SU(4) electrons at fillings 1/3, 9/10 and 5/2 of graphene's N = 2 Landau level, with Rytova–Keldysh screening

Electrons with four degenerate flavours on the infinite plane are confined to graphene's N = 2 Landau level, with ν particles per flux quantum. Lengths are in magnetic lengths ℓ, and energies in e²/ℓ. The sheet is polarizable, with screening length 1. The pair potential is v(r) = ∫₀^∞ exp(−z) dz/√(r² + z²), with transform v̂(k) = 2π/(k(1 + k)). The level's form factor is F = 1 − (3/4)x + (1/16)x², with x = k². We bound ε, the least interaction energy per particle less the uniform mean field, over all flavour states, in this projected model.

Bounds are rounded outwards: lower ones and their terms down, and upper ones (the trial states' energies) up. Gaps and percentages come from the printed numbers.

The guiding centres Rⱼ have a structure factor s = ⟨|Σⱼ exp(ik·Rⱼ)|²⟩/N ≥ 0, averaged over angles and without the mean density's peak. Write x = k² and [f] = ∫s f exp(−x/2) dx. A particle has on average aₘ = 2ν − 2(−1)ᵐ + [Lₘ] ≥ 0 partners of relative angular momentum m, with Laguerre's Lₘ(x). Swapping a pair's flavours gives −(−1)ᵐ, so the SU(4) generators' structure factor, also nonnegative, has moments [Lₘ]′ = 15/2 − (5/4)aₘ for even m and −15/2 + (3/4)aₘ for odd m. Pairs of holes can't be negative in number either, so aₘ ≥ 20 − 40/ν for odd m and 12 − 24/ν for even m. With U = (1 − (3/4)x + (1/16)x²)² v̂/(4π), ε = ε₀ + [U]/2, where ε₀ = −½∫U exp(−x/2) dx = −0.24161, rounded down. Since s ≥ 0, any W ≤ U has [W] ≤ [U], and any Y ≥ 0 has [Y] ≥ 0. A certificate is a W whose moment the constraints bound from below. Interval arithmetic proves each inequality for all x > 0.

ν = 1/3.
W = 0.0215175L₀ + 0.01346L₂ + 0.01264L₃ + 0.00653L₄ + 0.00133L₅ = 0.0554775 − 0.09761x + 0.10386x²/2 − 0.05206x³/6 + 0.01318x⁴/24 − 0.00133x⁵/120 ≤ U
Y = 0.00001L₀ ≥ 0

x | 0.5 | 1 | 1.7 | 2.5 | 4 | 6.8 | 9.5 | 15.7
U | 0.1700 | 0.0244 | 0.0015 | 0.0287 | 0.0833 | 0.0778 | 0.0093 | 0.5453
W | 0.0186 | 0.0017 | 0.0014 | 0.0208 | 0.0698 | 0.0778 | −0.0089 | 0.5391
Y | 0.00001 | 0.00001 | 0.00001 | 0.00001 | 0.00001 | 0.00001 | 0.00001 | 0.00001

So [W] − [Y]′ = 0.055 − 0.110955ν + 0.02153a₀ + 0.01346a₂ + 0.01264a₃ + 0.00653a₄ + 0.00133a₅, and ε ≥ −0.24161 + 0.00900 = −0.23261.

ν = 9/10. No short certificate was found that gains much.

ν = 5/2. No short certificate was found that gains much.

Upper bounds come from Hartree–Fock states with full flavours and one partly filled. Uniform occupation f of a flavour gives its particles fε₀.

State | ν = 1/3 | ν = 9/10 | ν = 5/2
uniform occupation | −0.0805 | −0.2174 | −0.2174
stripes | −0.2020 (period 5.6) | −0.2316 (period 7.2) | −0.2362 (period 5.6)
triangular Wigner crystal | −0.2048 | −0.2350 (of holes) | −0.2348
triangular crystal of 2-particle bubbles | −0.2125 | −0.2275 (of holes) | −0.2364
triangular crystal of 3-particle bubbles | −0.1979 | – | −0.2365
triangular crystal of 4-particle bubbles | −0.1745 | – | −0.2355

Optimized lower bounds follow, first from the pair constraints up to a given m, and last with one group of them left out.

Constraints | ν = 1/3 | ν = 9/10 | ν = 5/2 | Time
s ≥ 0 alone | −0.2417 | −0.2417 | −0.2417 | –
m ≤ 1 | −0.2417 | −0.2417 | −0.2417 | 0.05 s
m ≤ 3 | −0.2388 | −0.2417 | −0.2417 | 0.07 s
m ≤ 5 | −0.2326 | −0.2417 | −0.2417 | 0.08 s
m ≤ 7 | −0.2326 | −0.2417 | −0.2417 | 0.1 s
m ≤ 11 | −0.2325 | −0.2417 | −0.2417 | 0.2 s
m ≤ 15 | −0.2325 | −0.2417 | −0.2417 | 0.2 s
m ≤ 19 | −0.2325 | −0.2417 | −0.2417 | 0.4 s
m ≤ 19 without aₘ ≥ 0 | −0.2417 | −0.2417 | −0.2417 | –
m ≤ 19 without the flavour channel | −0.2325 | −0.2417 | −0.2417 | –
m ≤ 19 without hole pairs | – | – | −0.2417 | –

With gaps relative to the best trial energy:
At ν = 1/3, −0.2325 ≤ ε ≤ −0.2125 (9.4%); at maximal polarization, the pair constraints of the one partly filled flavour give ε ≥ −0.2323.
At ν = 9/10, −0.2417 ≤ ε ≤ −0.2350 (2.9%); at maximal polarization, the pair constraints of the one partly filled flavour give ε ≥ −0.2357.
At ν = 5/2, −0.2417 ≤ ε ≤ −0.2365 (2.2%); at maximal polarization, the pair constraints of the one partly filled flavour give ε ≥ −0.2412.

The first amplitudes at the relaxations' optima are uncertified, and 0 means under 0.0005. They're left out for ν = 9/10 and ν = 5/2.

m | 0 | 1 | 2 | 3 | 4 | 5 | 6 | 7
pseudopotential Vₘ | 0.417 | 0.342 | 0.318 | 0.286 | 0.253 | 0.225 | 0.205 | 0.190
ν = 1/3: aₘ with pair constraints | 0 | 0.76 | 0 | 0 | 0 | 0 | 0.43 | 6.21
in the best trial state | 0 | 1.04 | 0 | 0.38 | 0 | 1.08 | 0 | 1.63